Which occupied and virtual blocks of T1 and T2 matter: the π electrons of the radical CC(=S)C1=C[CH]1 with its C2–S bond stretched to 2.40 Å

The radical C₅H₅S (SMILES CC(=S)C1=C[CH]1, with its heavy atoms numbered from the left), with its C2–S bond stretched from 1.71 to 2.40 Å. Bond lengths in Å: C2–C4 1.34; C5–C6 1.33. We keep 5 electrons in 5 localized ROHF/6-31G orbitals of the doublet, and freeze the other 46. Filled in the mean field: 1 = π(C5–C6), 2 = π(C2–C4). Half filled: 3 = p(S). Empty: 4 = π*(C5–C6), 5 = π*(C2–C4).

H = Σ h_pq E_pq + ½ Σ (pq|rs)(E_pq E_rs − δ_qr E_ps), where E_pq = a_p†a_q + b_p†b_q, and a and b annihilate up and down electrons. Our bounds are for this finite model, defined by these rounded integrals, with h_pq = h_qp, (pq|rs) = (qp|rs) = (rs|pq) and all others zero. Repulsion integrals under 3 were replaced by their mean field. All energies are in millihartree.
h11 = −1523, h22 = −1513, h33 = −1035, h44 = −1170, h55 = −1225, h12 = −115, h13 = 3, h14 = 8, h15 = 70, h23 = 32, h25 = 60, h34 = 1, h35 = −33, h45 = 4
(11|11) = 437, (11|22) = 248, (11|33) = 125, (11|44) = 454, (11|55) = 307, (22|22) = 458, (22|33) = 192, (22|44) = 228, (22|55) = 444, (33|33) = 469, (33|44) = 122, (33|55) = 176, (44|44) = 500, (44|55) = 287, (55|55) = 481
(12|12) = 12, (14|14) = 132, (15|15) = 39, (23|23) = 7, (25|25) = 127, (35|35) = 3, (45|45) = 19
(11|12) = 5, (11|13) = 11, (11|15) = 37, (11|23) = −16, (11|25) = −68, (11|35) = 16, (11|45) = 4, (22|12) = 18, (22|13) = −3, (22|15) = −61, (22|23) = −29, (22|25) = 38, (22|35) = 3, (22|45) = −5, (33|13) = −12, (33|14) = −8, (33|15) = −14, (33|23) = 29, (33|25) = 23, (33|35) = −17, (33|45) = −3, (44|12) = −4, (44|13) = 14, (44|14) = −7, (44|15) = 56, (44|23) = −15, (44|25) = −63, (44|35) = 15, (55|12) = 30, (55|14) = 4, (55|15) = −61, (55|23) = −31, (55|25) = −20, (55|35) = 11, (55|45) = −3
(12|15) = −16, (12|23) = −3, (12|25) = −28, (12|35) = 4, (13|15) = 5, (14|15) = 3, (14|24) = −14, (14|34) = 8, (14|45) = 48, (15|23) = 5, (15|25) = 5, (15|45) = 4, (24|45) = −6, (25|35) = −16, (34|45) = 3

We want the energy E of the lowest doublet to within 0.07, using only some blocks of the three-index conditions. A block takes each factor from one class of the mean field's orbitals: occupied (o), {1,2}; singly occupied (s), {3}; virtual (v), {4,5}. The variational 2-RDM (two-electron reduced density matrix) lower bound, or bootstrap, is a semidefinite program. Its unknowns are the one- and two-body moments (expectation values), and it minimizes ⟨H⟩ under conditions that the true state meets. The moments that it finds, the minimizer, need not be those of any state. They can be taken real, and averaged over spin rotations. For an open shell, averaging over rotations makes the program smaller but the bound weaker. We start with the sum rules ⟨N⟩ = 5, ⟨E_pq N⟩ = 5⟨E_pq⟩ and ⟨S²⟩ = ¾, and with ⟨O†O⟩ ≥ 0 for every O that removes two electrons (the P condition), adds two (Q) or moves one (G). At each step we try further conditions, shortlist them, and from that list keep the cheapest that meets the target, or else the cheapest that gains at least nine tenths as much as the best. A new block can be a matrix of its own, or share one with other blocks, which adds the entries between them. If it joins the last matrix that we kept, we count only the rise in cost.

For orbital 1, say, α1 = a1†a1, β1 = b1†b1, α1′ = 1 − α1, n1 = E11, m1 = 2 − n1, q1 = n1 − 1, S1 is its spin, and z1 projects on zero occupation. A configuration lists the number of electrons in each orbital. The upper bound comes from a trial state, here the lowest doublet eigenvector, at −4667.650. Its main configurations, with their weights rounded down, are 22100 92.6%, 02120 3.5%, 20102 2.7%, 11120 0.37%, 21101 0.15%, 12101 0.13%. Numbers are computed in floating point unless they are called proved. Proved bounds are rounded outwards. Unproved energies and gains can be off by 1 in their last digit, as we round them so that they add up. Working uses the printed numbers, an expectation value given without working uses the unrounded moments, and a 0 may be a small number rounded.

Step 1. P, Q and G give −4669.970, which leaves a gap of 2.320. We show a few of the moments, rounded, in units of 10⁻⁴. We mostly pick ones that differ a lot from the trial state's, or that a test below depends on.
moment | meaning | trial state | minimizer
z1 | π(C5–C6) empty | 370 | 396
m2q3 | holes in π(C2–C4) times excess electrons in p(S) | −3 | 136
S2·S3 | spin correlation of π(C2–C4) and p(S) | 1 | −117
S3·S4 | spin correlation of p(S) and π*(C5–C6) | 0 | 141
E51² | a pair from π(C5–C6) to π*(C2–C4) | −380 | −789
E21m1 | an electron from π(C5–C6) to π(C2–C4), times holes in π(C5–C6) | 162 | 127
E53m3 | an electron from p(S) to π*(C2–C4), times holes in p(S) | 37 | −12
Against the trial state, the minimizer changes the terms of H that move no electrons by +3.61. Among the others, it saves most on moving a pair from π(C5–C6) to π*(C2–C4) (−1.60), then a pair from π(C2–C4) to π*(C2–C4) (−0.97), then an electron from π(C5–C6) to π*(C2–C4) (−0.87).

To find the numbered tests, we scan thousands of simple three-index inequalities at the minimizer, and pick a few that it breaks, favouring short ones with a large estimated gain.

Erdahl's T1 condition is ⟨O†O + OO†⟩ ≥ 0 for any sum O of products of three annihilators. The three-body terms cancel.
(1) This tests the amplitude for moving an electron from p(S) to π*(C2–C4) with the T1 operators u = a2a3b3 and v = a2a3b5, writing (u,v) for ⟨u†v + vu†⟩.
(u,u) = ⟨α2α3β3 + α2′α3′β3′⟩ = ⟨α2′ − α2′α3 − α2′β3 + α3β3⟩ = 363 − 254 − 176 + 30 = −37, which is already impossible
(v,v) = ⟨α2α3β5 + α2′α3′β5′⟩ = ⟨α2′ − α2′α3 − α2′β5 + α3β5⟩ = 363 − 254 − 322 + 212 = −1, which is already impossible
(u,v) = ⟨−b5†b3α2′ + b5†b3α3⟩ = −(−10) + 28 = 38
For O = 2u − v, (O,O) = 4(−37) + (−1) − 4(38) = −301, which is impossible. The trial state gives 16.1.

T2 is like T1, but for products of a creator followed by two annihilators.
(2) This tests the amplitude for moving an electron from π(C5–C6) to π(C2–C4) with the T2 operators u = b1†a1a2 and v = b2†a1a2.
(u,u) = ⟨α1β1′α2 + α1′β1α2′⟩ = ⟨β1′ − α1′β1′ + α1′α2′ − β1′α2′⟩ = 416 − 396 + 86 − 105 = 1
(v,v) = ⟨α1α2β2′ + α1′α2′β2⟩ = ⟨β2′ + α1′α2′ − α1′β2′ − α2′β2′⟩ = 363 + 86 − 105 − 320 = 24
(u,v) = ⟨−b2†b1 + b2†b1α1′ + b2†b1α2′⟩ = −100 + 63 + (−4) = −41
For O = u + v, (O,O) = 1 + 24 + 2(−41) = −57, which is impossible. The trial state gives 6.3.

A condition's cost is its number of Lagrange multipliers: one for an equation or inequality, and r(r + 1)/2 for each spin block with r rows, which makes 1000 for P, Q and G. Its least eigenvalue is that of its matrix at the current minimizer, in the moments' units, with a row for each distinct product of operators. Its gain is the rise in the bound when we add it and solve again.
condition | cost | least eigenvalue | gain
T1 on ooo | 3 | 9339 | 0.000
T1 on oos | 11 | 4612 | 0.000
T1 on oov | 39 | −15 | 0.034
T1 on oss | 3 | −38 | 0.111
T1 on osv | 46 | −157 | 0.059
T1 on ovv | 39 | −43 | 0.368
T1 on ssv | 3 | −15 | 0.005
T1 on svv | 11 | 4538 | 0.000
T1 on vvv | 3 | 9349 | 0.000
T2 on o†oo | 39 | −29 | 0.159
T2 on o†os | 46 | −99 | 0.057
T2 on o†ov | 172 | −48 | 0.339
T2 on o†ss | 3 | 0.52 | 0.000
T2 on o†sv | 46 | 4517 | 0.000
T2 on o†vv | 39 | 9317 | 0.000
T2 on s†oo | 11 | 4649 | 0.000
T2 on s†os | 13 | 4809 | 0.000
T2 on s†ov | 46 | −140 | 0.053
T2 on s†ss | 1 | 5005 | 0.000
T2 on s†sv | 13 | 4765 | 0.000
T2 on s†vv | 11 | 4524 | 0.000
T2 on v†oo | 39 | 9285 | 0.000
T2 on v†os | 46 | 4494 | 0.000
T2 on v†ov | 172 | −5.1 | 0.013
T2 on v†ss | 3 | −28 | 0.054
T2 on v†sv | 46 | −192 | 0.034
T2 on v†vv | 39 | 3.8 | 0.000
We keep T1 on ovv, and the gap falls to 1.952.

Step 2.
moment | meaning | trial state | minimizer
q3n4 | excess electrons in p(S) times electrons in π*(C5–C6) | −6 | −112
S2·S3 | spin correlation of π(C2–C4) and p(S) | 1 | −96
S3·S4 | spin correlation of p(S) and π*(C5–C6) | 0 | 164
E32 | an electron from π(C2–C4) to p(S) | −107 | 27
E51² | a pair from π(C5–C6) to π*(C2–C4) | −380 | −794

(3) This tests the amplitude for moving an electron from π(C2–C4) to p(S) with the T1 operators u = a3b3a4 and v = b2a3a4.
(u,u) = ⟨α3β3α4 + α3′β3′α4′⟩ = ⟨1 − α3 − β3 − α4 + α3β3 + α3α4 + β3α4⟩ = 10000 − 5003 − 5003 − 436 + 24 + 245 + 135 = −38, which is already impossible
(v,v) = ⟨β2α3α4 + β2′α3′α4′⟩ = ⟨β2′ − β2′α3 − β2′α4 + α3α4⟩ = 352 − 149 − 104 + 245 = 344
(u,v) = ⟨b3†b2 − b3†b2α3 − b3†b2α4⟩ = 14 − (−33) − (−40) = 87
For O = 6u − v, (O,O) = 36(−38) + 344 − 12(87) = −2068, which is impossible. The trial state gives 274.

(4) This tests a diagonal element of T2 on p(S) and π*(C5–C6), with u = b4†b3a4.
(u,u) = ⟨β3α4β4′ + β3′α4′β4⟩ = ⟨β4 + β3α4 − β3β4 − α4β4⟩ = 436 + 135 − 245 − 425 = −99, which is impossible. The trial state gives 0.5.

From here on we list a block on its own only if its least eigenvalue is negative, and among the six lowest for single blocks. We try only a few shared matrices: up to five that add a block to the last matrix that we kept and, from step 3, up to two that pair new blocks of the other type, T1 or T2. Where there are more to choose from, we compare their least eigenvalues, and favour low ones. We solve with 31 conditions, and list 11.
condition | cost | least eigenvalue | gain
T1 on osv | 46 | −167 | 0.077
T1 on ssv | 3 | −38 | 0.050
T2 on o†os | 46 | −69 | 0.059
T2 on o†ss | 3 | −25 | 0.022
T2 on s†ov | 46 | −152 | 0.064
T2 on v†sv | 46 | −208 | 0.054
T1 on ovv and ooo in one matrix | 19 | −14 | 0.072
T1 on ovv and oov in one matrix | 107 | −37 | 0.576
T1 on ovv and osv in one matrix | 118 | −171 | 0.219
T1 on ovv and ssv in one matrix | 19 | −39 | 0.063
T1 on ovv and vvv in one matrix | 19 | −4.5 | 0.049
The last addition has raised the gain of T1 on ssv from 0.005 to 0.050. We keep T1 on ovv and oov in one matrix, and the gap falls to 1.376.

Step 3.
moment | meaning | trial state | minimizer
m1n5 | holes in π(C5–C6) times electrons in π*(C2–C4) | 80 | 279
S3·S4 | spin correlation of p(S) and π*(C5–C6) | 0 | 122
S3·S5 | spin correlation of p(S) and π*(C2–C4) | −1 | −81
E51² | a pair from π(C5–C6) to π*(C2–C4) | −380 | −707
E32m1 | an electron from π(C2–C4) to p(S), times holes in π(C5–C6) | −6 | −317

(5) This tests the amplitude for moving an electron from π(C2–C4) to p(S) with the T1 operators u = a1a2a5 and v = a1a3a5.
(u,u) = ⟨α1α2α5 + α1′α2′α5′⟩ = ⟨α5 + α1′α2′ − α1′α5 − α2′α5⟩ = 329 + 62 − 74 − 315 = 2
(v,v) = ⟨α1α3α5 + α1′α3′α5′⟩ = ⟨α1′ − α1′α3 − α1′α5 + α3α5⟩ = 411 − 193 − 74 + 137 = 281
(u,v) = ⟨−a3†a2α1′ + a3†a2α5⟩ = −(−86) + 18 = 104
For O = 4u − v, (O,O) = 16(2) + 281 − 8(104) = −519, which is impossible. The trial state gives 183.

We solve with 32 conditions, and list 11.
condition | cost | least eigenvalue | gain
T1 on osv | 46 | −125 | 0.059
T2 on o†os | 46 | −58 | 0.033
T2 on s†ov | 46 | −115 | 0.048
T2 on v†sv | 46 | −163 | 0.046
T1 on ovv, oov and ooo in one matrix | 35 | −13 | 0.239
T1 on ovv, oov and osv in one matrix | 190 | −141 | 0.470
T1 on ovv, oov and ssv in one matrix | 35 | −12 | 0.071
T1 on ovv, oov and svv in one matrix | 79 | −9.9 | 0.157
T1 on ovv, oov and vvv in one matrix | 35 | −21 | 0.335
T2 on v†ov and v†sv in one matrix | 378 | −168 | 0.068
T2 on v†os and v†sv in one matrix | 172 | −166 | 0.052
We keep T1 on ovv, oov and osv in one matrix, and the gap falls to 0.906.

Step 4.
moment | meaning | trial state | minimizer
m1n5 | holes in π(C5–C6) times electrons in π*(C2–C4) | 80 | 211
m2q3 | holes in π(C2–C4) times excess electrons in p(S) | −3 | 4
n4n5 | electrons in π*(C5–C6) times electrons in π*(C2–C4) | 54 | 172
E51² | a pair from π(C5–C6) to π*(C2–C4) | −380 | −652
E53m3 | an electron from p(S) to π*(C2–C4), times holes in p(S) | 37 | −2
Against the trial state, the minimizer changes the terms of H that move no electrons by +1.11. Among the others, it saves most on moving a pair from π(C5–C6) to π*(C2–C4) (−1.06), then two electrons from π(C5–C6) and π(C2–C4) to p(S) and π*(C2–C4) (−0.39).

(6) This tests the amplitude for moving an electron from p(S) to π*(C2–C4) with the T1 operators u = a2a3b3, v = a2a3b5 and w = a2b3a5.
(u,u) = ⟨α2α3β3 + α2′α3′β3′⟩ = ⟨α2′ − α2′α3 − α2′β3 + α3β3⟩ = 331 − 166 − 166 + 9 = 8
(v,v) = ⟨α2α3β5 + α2′α3′β5′⟩ = ⟨α2′ − α2′α3 − α2′β5 + α3β5⟩ = 331 − 166 − 302 + 166 = 29
(w,w) = ⟨α2β3α5 + α2′β3′α5′⟩ = ⟨α2′ − α2′β3 − α2′α5 + β3α5⟩ = 331 − 166 − 309 + 166 = 22
(u,v) = ⟨−b5†b3α2′ + b5†b3α3⟩ = −3 + 26 = 23
(u,w) = ⟨a5†a3α2′ − a5†a3β3⟩ = 5 − 26 = −21
(v,w) = ⟨−a3†b5†b3a5⟩ = −11
For O = 3u − v + w, (O,O) = 9(8) + 29 + 22 − 6(23) + 6(−21) − 2(−11) = −119, which is impossible. The trial state gives 35.

We solve with 31 conditions, and list 9.
condition | cost | least eigenvalue | gain
T2 on o†oo | 39 | −1.1 | 0.000
T2 on v†sv | 46 | −5.1 | 0.001
T1 on ovv, oov, osv and ooo in one matrix | 51 | −19 | 0.261
T1 on ovv, oov, osv and oos in one matrix | 115 | −64 | 0.074
T1 on ovv, oov, osv and oss in one matrix | 51 | −18 | 0.085
T1 on ovv, oov, osv and svv in one matrix | 115 | −35 | 0.173
T1 on ovv, oov, osv and vvv in one matrix | 51 | −23 | 0.481
T2 on v†os and v†sv in one matrix | 172 | −26 | 0.015
T2 on o†sv and v†sv in one matrix | 172 | −25 | 0.015
The last addition has cut the gain of T2 on v†sv from 0.046 to 0.001. We keep T1 on ovv, oov, osv and vvv in one matrix, and the gap falls to 0.425.

Step 5.
moment | meaning | trial state | minimizer
S1·S3 | spin correlation of π(C5–C6) and p(S) | 0 | 13
S3·S5 | spin correlation of p(S) and π*(C2–C4) | −1 | −16
E53m3 | an electron from p(S) to π*(C2–C4), times holes in p(S) | 37 | 7
E53n5 | an electron from p(S) to π*(C2–C4), times electrons in π*(C2–C4) | −1 | −15
E51E32 | electrons from π(C5–C6) to π*(C2–C4) and from π(C2–C4) to p(S) | −111 | −374

(7) This tests the amplitude for moving an electron from p(S) to π*(C2–C4) with the T2 operators u = b5†a3b3 and v = b5†b3a5.
(u,u) = ⟨α3β3β5′ + α3′β3′β5⟩ = ⟨β5 + α3β3 − α3β5 − β3β5⟩ = 321 + 9 − 164 − 153 = 13
(v,v) = ⟨β3α5β5′ + β3′α5′β5⟩ = ⟨β5 + β3α5 − β3β5 − α5β5⟩ = 321 + 164 − 153 − 304 = 28
(u,v) = ⟨−a5†a3β3 + a5†a3β5⟩ = −24 + (−8) = −32
For O = 3u + 2v, (O,O) = 9(13) + 4(28) + 12(−32) = −155, which is impossible. The trial state gives 77.

We solve with 30 conditions, and list 8.
condition | cost | least eigenvalue | gain
T2 on v†sv | 46 | −3.7 | 0.000
T1 on ovv, oov, osv, vvv and ooo in one matrix | 55 | −7.4 | 0.088
T1 on ovv, oov, osv, vvv and oos in one matrix | 123 | −19 | 0.035
T1 on ovv, oov, osv, vvv and oss in one matrix | 55 | −14 | 0.047
T1 on ovv, oov, osv, vvv and ssv in one matrix | 55 | −4.0 | 0.019
T1 on ovv, oov, osv, vvv and svv in one matrix | 123 | −20 | 0.129
T2 on o†sv and v†sv in one matrix | 172 | −21 | 0.006
T2 on v†os and v†sv in one matrix | 172 | −21 | 0.006
We keep T1 on ovv, oov, osv, vvv and svv in one matrix, and the gap falls to 0.296.

Step 6.
moment | meaning | trial state | minimizer
S1·S3 | spin correlation of π(C5–C6) and p(S) | 0 | 12
S3·S5 | spin correlation of p(S) and π*(C2–C4) | −1 | −17
E53m3 | an electron from p(S) to π*(C2–C4), times holes in p(S) | 37 | 6
E53n5 | an electron from p(S) to π*(C2–C4), times electrons in π*(C2–C4) | −1 | −18
E51E32 | electrons from π(C5–C6) to π*(C2–C4) and from π(C2–C4) to p(S) | −111 | −284

(8) This tests the amplitude for moving an electron from p(S) to π*(C2–C4) with the T2 operators u = b5†a3b3, v = b5†b3a5 and w = b1†b3a5.
(u,u) = ⟨α3β3β5′ + α3′β3′β5⟩ = ⟨β5 + α3β3 − α3β5 − β3β5⟩ = 321 + 9 − 164 − 152 = 14
(v,v) = ⟨β3α5β5′ + β3′α5′β5⟩ = ⟨β5 + β3α5 − β3β5 − α5β5⟩ = 321 + 164 − 152 − 304 = 29
(w,w) = ⟨β1′β3α5 + β1β3′α5′⟩ = ⟨1 − β1′ − β3 − α5 + β1′β3 + β1′α5 + β3α5⟩ = 10000 − 403 − 5000 − 321 + 198 + 26 + 164 = 4664
(u,v) = ⟨−a5†a3β3 + a5†a3β5⟩ = −23 + (−9) = −32
(u,w) = ⟨a5†b5†b1a3⟩ = −1
(v,w) = ⟨b5†b1 − b5†b1β3 − b5†b1α5⟩ = 231 − 44 − (−11) = 198
For O = 20u + 19v − w, (O,O) = 400(14) + 361(29) + 4664 + 760(−32) − 40(−1) − 38(198) = −11071, which is impossible. The trial state gives 4972.

We solve with 28 conditions, and list 8.
condition | cost | least eigenvalue | gain
T2 on o†os | 46 | −1.4 | 0.000
T2 on v†sv | 46 | −0.29 | 0.000
T1 on ovv, oov, osv, vvv, svv and ooo in one matrix | 63 | −7.0 | 0.049
T1 on ovv, oov, osv, vvv, svv and oos in one matrix | 140 | −10 | 0.027
T1 on ovv, oov, osv, vvv, svv and oss in one matrix | 63 | −15 | 0.050
T1 on ovv, oov, osv, vvv, svv and ssv in one matrix | 63 | −1.9 | 0.007
T2 on v†ss and v†sv in one matrix | 65 | −16 | 0.029
T2 on s†ov and v†ov in one matrix | 378 | −4.6 | 0.012
We keep T1 on ovv, oov, osv, vvv, svv and oss in one matrix, and the gap falls to 0.246.

Step 7. The unit is now 10⁻⁵.
moment | meaning | trial state | minimizer
S1·S3 | spin correlation of π(C5–C6) and p(S) | 3 | 139
S3·S5 | spin correlation of p(S) and π*(C2–C4) | −10 | −187
E32 | an electron from π(C2–C4) to p(S) | −1072 | −945
E51² | a pair from π(C5–C6) to π*(C2–C4) | −3799 | −4210
E32n5 | an electron from π(C2–C4) to p(S), times electrons in π*(C2–C4) | 884 | 842
Against the trial state, the minimizer changes the terms of H that move no electrons by +0.467. Among the others, it saves most on moving a pair from π(C5–C6) to π*(C2–C4) (−0.160), then two electrons from π(C5–C6) and π(C2–C4) to p(S) and π*(C2–C4) (−0.138), then an electron from π(C5–C6) to π*(C2–C4) (−0.090).

(9) This tests the amplitude for moving an electron from π(C2–C4) to p(S) with the T1 operators u = a3b3a5, v = a2b3a5 and w = b2a3a5.
(u,u) = ⟨α3β3α5 + α3′β3′α5′⟩ = ⟨1 − α3 − β3 − α5 + α3β3 + α3α5 + β3α5⟩ = 37
(v,v) = ⟨α2β3α5 + α2′β3′α5′⟩ = ⟨α2′ − α2′β3 − α2′α5 + β3α5⟩ = 219
(w,w) = ⟨β2α3α5 + β2′α3′α5′⟩ = ⟨β2′ − β2′α3 − β2′α5 + α3α5⟩ = 171
(u,v) = ⟨−a3†a2 + a3†a2β3 + a3†a2α5⟩ = −73
(u,w) = ⟨b3†b2 − b3†b2α3 − b3†b2α5⟩ = 69
(v,w) = ⟨−a2†b3†b2a3⟩ = 12
For O = 3u + v − w, (O,O) = 9(37) + 219 + 171 + 6(−73) − 6(69) − 2(12) = −153, which is impossible. The trial state gives 175.

We solve with 26 conditions, and list 6.
condition | cost | least eigenvalue | gain
T2 on o†os | 46 | −36 | 0.001
T1 on ovv, oov, osv, vvv, svv, oss and ooo in one matrix | 67 | −43 | 0.042
T1 on ovv, oov, osv, vvv, svv, oss and oos in one matrix | 148 | −38 | 0.020
T1 on ovv, oov, osv, vvv, svv, oss and ssv in one matrix | 67 | −38 | 0.017
T2 on o†os and o†sv in one matrix | 172 | −65 | 0.004
T2 on o†os and v†os in one matrix | 172 | −65 | 0.004
We keep T1 on ovv, oov, osv, vvv, svv, oss and ooo in one matrix, and the gap falls to 0.204.

We stop here, at our limit of seven steps.

T2′ extends T2 by letting each of its two squares add its own single annihilators, on any of the same orbitals, to O.
These seven additions cost 640, and fall short of the target. For comparison, P, Q and G would leave 0.126 with all of T1 at a cost of 875, or 0.006 with all of T2′ at a cost of 10455.

For the member of the multiplet with Sz = S, which S₊ annihilates, instead of the average over rotations, P, Q and G alone would cost 2795 and leave an energy gap of 1.321.

For the conditions that we kept, the Lagrange multipliers write H as a constant plus terms with nonnegative expectation values (a sum-of-squares certificate, too long to print). Rounding them and the trial state, checking in exact arithmetic and rounding the result outwards proves −4667.854 ≤ E ≤ −4667.649.
Evaluating the certificate in the trial state shows where the remaining gap is, rounded so as to add up: 0.023 in P, 0.023 in Q, 0.051 in G and 0.107 in T1 on ovv, oov, osv, vvv, svv, oss and ooo in one matrix.